Ground-state bootstrap of a Fermi–Pasta–Ulam–Tsingou chain with fixed ends

On the whole of ℝ⁴, with ħ = 1, H = ½(p_x² + p_y² + p_z² + p_w²) + V and
  V = [x² + (y − x)² + (z − y)² + (w − z)² + w²] + 0.25[x³ + (y − x)³ + (z − y)³ + (w − z)³ − w³] + 0.5[x⁴ + (y − x)⁴ + (z − y)⁴ + (w − z)⁴ + w⁴].
Bound the ground energy E₀ on both sides.

Bounds, including derived ones, are rounded outwards (lower ones down, upper ones up). Widths, growth factors and percentages come from the printed numbers, and keep two significant digits.

Expanded, V = x⁴ − 2x³y + 3x²y² − 2xy³ + y⁴ − 2y³z + 3y²z² − 2yz³ + z⁴ − 2z³w + 3z²w² − 2zw³ + w⁴ + 0.75x²y − 0.75xy² + 0.75y²z − 0.75yz² + 0.75z²w − 0.75zw² + 2x² − 2xy + 2y² − 2yz + 2z² − 2zw + 2w². The ground state is invariant under (x, y, z, w) → (−w, −z, −y, −x). The partial derivatives of V are
  V_x = 4x³ − 6x²y + 6xy² − 2y³ + 1.5xy − 0.75y² + 4x − 2y
  V_y = −2x³ + 6x²y − 6xy² + 4y³ − 6y²z + 6yz² − 2z³ + 0.75x² − 1.5xy + 1.5yz − 0.75z² − 2x + 4y − 2z
  V_z = −2y³ + 6y²z − 6yz² + 4z³ − 6z²w + 6zw² − 2w³ + 0.75y² − 1.5yz + 1.5zw − 0.75w² − 2y + 4z − 2w
  V_w = −2z³ + 6z²w − 6zw² + 4w³ + 0.75z² − 1.5zw − 2z + 4w
Stationarity, ⟨[H, O]⟩ = 0, gives
  O = xp_x: ⟨p_x²⟩ = 4⟨x⁴⟩ − 6⟨x³y⟩ + 6⟨x²y²⟩ − 2⟨xy³⟩ + 1.5⟨x²y⟩ − 0.75⟨xy²⟩ + 4⟨x²⟩ − 2⟨xy⟩
  O = yp_y: ⟨p_y²⟩ = −2⟨x³y⟩ + 6⟨x²y²⟩ − 6⟨xy³⟩ + 4⟨y⁴⟩ − 6⟨y³z⟩ + 6⟨y²z²⟩ − 2⟨yz³⟩ + 0.75⟨x²y⟩ − 1.5⟨xy²⟩ + 1.5⟨y²z⟩ − 0.75⟨yz²⟩ − 2⟨xy⟩ + 4⟨y²⟩ − 2⟨yz⟩
  O = p_x: 4⟨x³⟩ − 6⟨x²y⟩ + 6⟨xy²⟩ − 2⟨y³⟩ + 1.5⟨xy⟩ − 0.75⟨y²⟩ + 4⟨x⟩ − 2⟨y⟩ = 0
  O = p_y: −2⟨x³⟩ + 6⟨x²y⟩ − 6⟨xy²⟩ + 4⟨y³⟩ − 6⟨y²z⟩ + 6⟨yz²⟩ − 2⟨z³⟩ + 0.75⟨x²⟩ − 1.5⟨xy⟩ + 1.5⟨yz⟩ − 0.75⟨z²⟩ − 2⟨x⟩ + 4⟨y⟩ − 2⟨z⟩ = 0
  O = xp_y − yp_x: −2⟨x⁴⟩ + 2⟨x³y⟩ − 2⟨xy³⟩ − 6⟨xy²z⟩ + 6⟨xyz²⟩ − 2⟨xz³⟩ + 2⟨y⁴⟩ + 0.75⟨x³⟩ − 1.5⟨x²y⟩ − 1.5⟨xy²⟩ + 1.5⟨xyz⟩ − 0.75⟨xz²⟩ + 0.75⟨y³⟩ − 2⟨x²⟩ − 2⟨xz⟩ + 2⟨y²⟩ = 0
  O = xp_z − zp_x: −4⟨x³z⟩ + 6⟨x²yz⟩ − 2⟨xy³⟩ − 6⟨xyz²⟩ + 4⟨xz³⟩ − 6⟨xz²w⟩ + 6⟨xzw²⟩ − 2⟨xw³⟩ + 2⟨y³z⟩ + 0.75⟨xy²⟩ − 3⟨xyz⟩ + 1.5⟨xzw⟩ − 0.75⟨xw²⟩ + 0.75⟨y²z⟩ − 2⟨xy⟩ − 2⟨xw⟩ + 2⟨yz⟩ = 0
So E₀ = ⟨ε⟩, with ε = 3x⁴ − 6x³y + 9x²y² − 6xy³ + 3y⁴ − 6y³z + 9y²z² − 6yz³ + 3z⁴ − 6z³w + 9z²w² − 6zw³ + 3w⁴ + 1.875x²y − 1.875xy² + 1.875y²z − 1.875yz² + 1.875z²w − 1.875zw² + 4x² − 4xy + 4y² − 4yz + 4z² − 4zw + 4w².

Every state has ⟨O†O⟩ ≥ 0, and the ground state also has ⟨O†[H, O]⟩ ≥ 0, as O cannot lower its energy. For O = ∂_x + W, with a polynomial W, these are ⟨P⟩ ≥ 0 and ⟨N⟩ ≥ 0, where
  P = xV_x + W² − W_x, N = ½V_xx − 2WV_x + 0.5|∇W|², and likewise in the other variables.

From below:
  O = ∂_x + 2.2x − 0.7y − 0.1z + 0.1x² + 0.2xy − 0.1y²: P₁ = 4.01x⁴ − 5.96x³y + 6.02x²y² − 2.04xy³ + 0.01y⁴ + 0.44x³ + 2.24x²y − 0.02x²z − 1.47xy² − 0.04xyz + 0.14y³ + 0.02y²z + 8.84x² − 5.08xy − 0.44xz + 0.49y² + 0.14yz + 0.01z² − 0.2x − 0.2y − 2.2
  O = ∂_y − 0.7x + 2.1y − 0.7z − 0.1w + 0.1x² − 0.2xy + 0.2yz − 0.1z²: P₂ = 0.01x⁴ − 2.04x³y + 6.04x²y² + 0.04x²yz − 0.02x²z² − 6xy³ − 0.08xy²z + 0.04xyz² + 4y⁴ − 6y³z + 6.04y²z² − 2.04yz³ + 0.01z⁴ − 0.14x³ + 1.45x²y − 0.14x²z − 0.02x²w − 2.34xy² + 0.04xyw + 0.14xz² + 2.34y²z − 1.45yz² − 0.04yzw + 0.14z³ + 0.02z²w + 0.49x² − 4.94xy + 0.98xz + 0.14xw + 8.41y² − 4.94yz − 0.42yw + 0.49z² + 0.14zw + 0.01w² + 0.2x − 0.2z − 2.1
  O = ∂_z − 0.1x − 0.7y + 2.1z − 0.7w + 0.1y² − 0.2yz + 0.2zw − 0.1w²: P₃ = 0.01y⁴ − 2.04y³z + 6.04y²z² + 0.04y²zw − 0.02y²w² − 6yz³ − 0.08yz²w + 0.04yzw² + 4z⁴ − 6z³w + 6.04z²w² − 2.04zw³ + 0.01w⁴ − 0.02xy² + 0.04xyz − 0.04xzw + 0.02xw² − 0.14y³ + 1.45y²z − 0.14y²w − 2.34yz² + 0.14yw² + 2.34z²w − 1.45zw² + 0.14w³ + 0.01x² + 0.14xy − 0.42xz + 0.14xw + 0.49y² − 4.94yz + 0.98yw + 8.41z² − 4.94zw + 0.49w² + 0.2y − 0.2w − 2.1
  O = ∂_w − 0.1y − 0.7z + 2.2w + 0.1z² − 0.2zw − 0.1w²: P₄ = 0.01z⁴ − 2.04z³w + 6.02z²w² − 5.96zw³ + 4.01w⁴ − 0.02yz² + 0.04yzw + 0.02yw² − 0.14z³ + 1.47z²w − 2.24zw² − 0.44w³ + 0.01y² + 0.14yz − 0.44yw + 0.49z² − 5.08zw + 8.84w² + 0.2z + 0.2w − 2.2
  ε − 0.5P₁ − 0.5P₂ − 0.5P₃ − 0.5P₄ = 0.99x⁴ − 2x³y + 2.97x²y² − 0.02x²yz + 0.01x²z² − 1.98xy³ + 0.04xy²z − 0.02xyz² + 0.99y⁴ − 1.98y³z + 2.96y²z² − 0.02y²zw + 0.01y²w² − 1.98yz³ + 0.04yz²w − 0.02yzw² + 0.99z⁴ − 1.98z³w + 2.97z²w² − 2zw³ + 0.99w⁴ − 0.15x³ + 0.03x²y + 0.08x²z + 0.01x²w + 0.04xy² − 0.02xyw − 0.07xz² + 0.02xzw − 0.01xw² − 0.03y²z + 0.07y²w + 0.03yz² − 0.08yw² − 0.04z²w − 0.03zw² + 0.15w³ − 0.67x² + 0.94xy − 0.06xz − 0.14xw − 0.7y² + 0.8yz − 0.06yw − 0.7z² + 0.94zw − 0.67w² + 4.3
This is 3.94 plus a sum of squares, whose exact Gram matrix has size 13.
Hence E₀ ≥ 3.94.

From above:
  O = ∂_x + 3x − 0.1y − 0.1z: N₅ = −24x⁴ + 36.8x³y + 0.8x³z − 37.2x²y² − 1.2x²yz + 13.2xy³ + 1.2xy²z − 0.4y⁴ − 0.4y³z − 9x²y + 4.8xy² + 0.3xyz − 0.15y³ − 0.15y²z − 18x² + 6.8xy + 0.8xz + 2.6y² − 0.4yz + 0.75y + 6.51
  O = ∂_y − 0.1x + 3.1y − 0.1z − 0.1w: N₆ = −0.4x⁴ + 13.6x³y − 0.4x³z − 0.4x³w − 38.4x²y² + 1.2x²yz + 1.2x²yw + 38xy³ − 2.4xy²z − 1.2xy²w + 1.2xyz² − 0.4xz³ − 24.8y⁴ + 38y³z + 0.8y³w − 38.4y²z² − 1.2y²zw + 13.6yz³ + 1.2yz²w − 0.4z⁴ − 0.4z³w + 0.15x³ − 4.95x²y + 0.15x²z + 0.15x²w + 9.3xy² − 0.3xyw − 0.15xz² − 9.3y²z + 4.95yz² + 0.3yzw − 0.15z³ − 0.15z²w + 2.6x² + 7.2xy − 0.8xz − 0.4xw − 18.8y² + 7.2yz + 0.8yw + 2.6z² − 0.4zw − 0.75x + 0.75z + 6.82
  O = ∂_z − 0.1x − 0.1y + 3.1z − 0.1w: N₇ = −0.4xy³ + 1.2xy²z − 1.2xyz² + 0.8xz³ − 1.2xz²w + 1.2xzw² − 0.4xw³ − 0.4y⁴ + 13.6y³z − 0.4y³w − 38.4y²z² + 1.2y²zw + 38yz³ − 2.4yz²w + 1.2yzw² − 0.4yw³ − 24.8z⁴ + 38z³w − 38.4z²w² + 13.6zw³ − 0.4w⁴ + 0.15xy² − 0.3xyz + 0.3xzw − 0.15xw² + 0.15y³ − 4.95y²z + 0.15y²w + 9.3yz² − 0.15yw² − 9.3z²w + 4.95zw² − 0.15w³ − 0.4xy + 0.8xz − 0.4xw + 2.6y² + 7.2yz − 0.8yw − 18.8z² + 7.2zw + 2.6w² − 0.75y + 0.75w + 6.82
  O = ∂_w − 0.1y − 0.1z + 3w: N₈ = −0.4yz³ + 1.2yz²w − 1.2yzw² + 0.8yw³ − 0.4z⁴ + 13.2z³w − 37.2z²w² + 36.8zw³ − 24w⁴ + 0.15yz² − 0.3yzw + 0.15z³ − 4.8z²w + 9zw² − 0.4yz + 0.8yw + 2.6z² + 6.8zw − 18w² − 0.75z + 6.51
  −ε − 0.2N₅ − 0.2N₆ − 0.2N₇ − 0.2N₈ = 1.88x⁴ − 4.08x³y − 0.08x³z + 0.08x³w + 6.12x²y² − 0.24x²yw − 4.16xy³ + 0.24xy²w − 0.08xz³ + 0.24xz²w − 0.24xzw² + 0.08xw³ + 2.12y⁴ − 4.24y³z − 0.08y³w + 6.36y²z² − 4.24yz³ − 0.08yw³ + 2.12z⁴ − 4.16z³w + 6.12z²w² − 4.08zw³ + 1.88w⁴ − 0.03x³ + 0.915x²y − 0.03x²z − 0.03x²w − 0.975xy² + 0.06xyw + 0.03xz² − 0.06xzw + 0.03xw² + 1.005y²z − 0.03y²w − 1.005yz² + 0.03yw² + 0.975z²w − 0.915zw² + 0.03w³ − 0.92x² + 1.28xy − 0.16xz + 0.16xw − 1.28y² + 1.28yz − 0.16yw − 1.28z² + 1.28zw − 0.92w² + 0.15x − 0.15w − 5.332
This is −5.92 plus a sum of squares, whose exact Gram matrix has size 15.
Hence E₀ ≤ 5.92.

Give weight 1 to x, y, z and w and weight 2 to each momentum. Both conditions, for all O up to a total weight, and stationarity, for products of two such O, form a semidefinite program in the moments. Its least and greatest ⟨H⟩ bound E₀, and its duals are checked exactly. The width between the bounds is relative to the zero-point energy, E₀ − min V ≈ 4.51.

constraints | free moments | lower | upper | width | seconds
⟨V⟩ with position moments only | 37 | −0.0001 | none | — | 0.04
weight 2, without ⟨O†[H, O]⟩ ≥ 0 | 33 | 4.07 | none | — | 0.1
weight 2 (19 operators) | 53 | 4.07 | 5.21 | 0.25 | 0.2
weight 3 (55 operators) | 205 | 4.5049 | 4.529 | 0.0053 | 6

Trial states give E₀ ≤ 4.89 (Hartree product) and E₀ ≤ 4.5066 (15 oscillator states a variable). The bootstrap's upper bound passes the first at weight 3.

With constraints left out at weight 3, each bound's distance from the opposite end of the best interval, [4.5049, 4.5066], grows by the factor in brackets:

restriction | lower | upper
momenta appear in no product | 4.4991 (×4.4) | 5.04 (×22)
no O above weight 2 mixes variables | 4.32 (×110) | 4.75 (×10)
no O above weight 2 mixes three variables | 4.5046 (×1.2) | 4.529 (×1.0)
⟨O†O⟩ only without momenta | 2.60 (×1100) | 5.04 (×22)
⟨O†O⟩ only to weight 2 | 4.07 (×260) | 5.20 (×29)

The same constraints bound other means. The further columns are uncertified.

mean of | certified at weight 3 | a loose optimum at weight 2, without ⟨O†[H, O]⟩ ≥ 0 | Hartree product state
x | [0.0088, 0.0125] | 0.013 | 0.022
y | [0.0022, 0.0050] | 0.0046 | 0.0067
x² | [0.2227, 0.2255] | 0.26 | 0.19
y² | [0.2549, 0.2594] | 0.30 | 0.18
xy | [0.0817, 0.0846] | 0.095 | 0.00015
yw | [0.0423, 0.0449] | 0.050 | −0.00015
x⁴ | [0.1446, 0.1505] | 0.068 | 0.10
p_x² | [1.2746, 1.2838] | 1.10 | 1.34

The covariance of x and y is in [0.0816, 0.0846], so they are correlated. The variance of y is at least 0.254, so the dipole sum rule makes its polarizability at least 4 × 0.254² ≥ 0.258. A Gaussian with variances 0.19, 0.17, 0.17 and 0.19, centred at (0.02, 0.01, −0.01, −0.02), gives E₀ ≤ 4.895, above the best upper bound by 8.6% of the zero-point energy.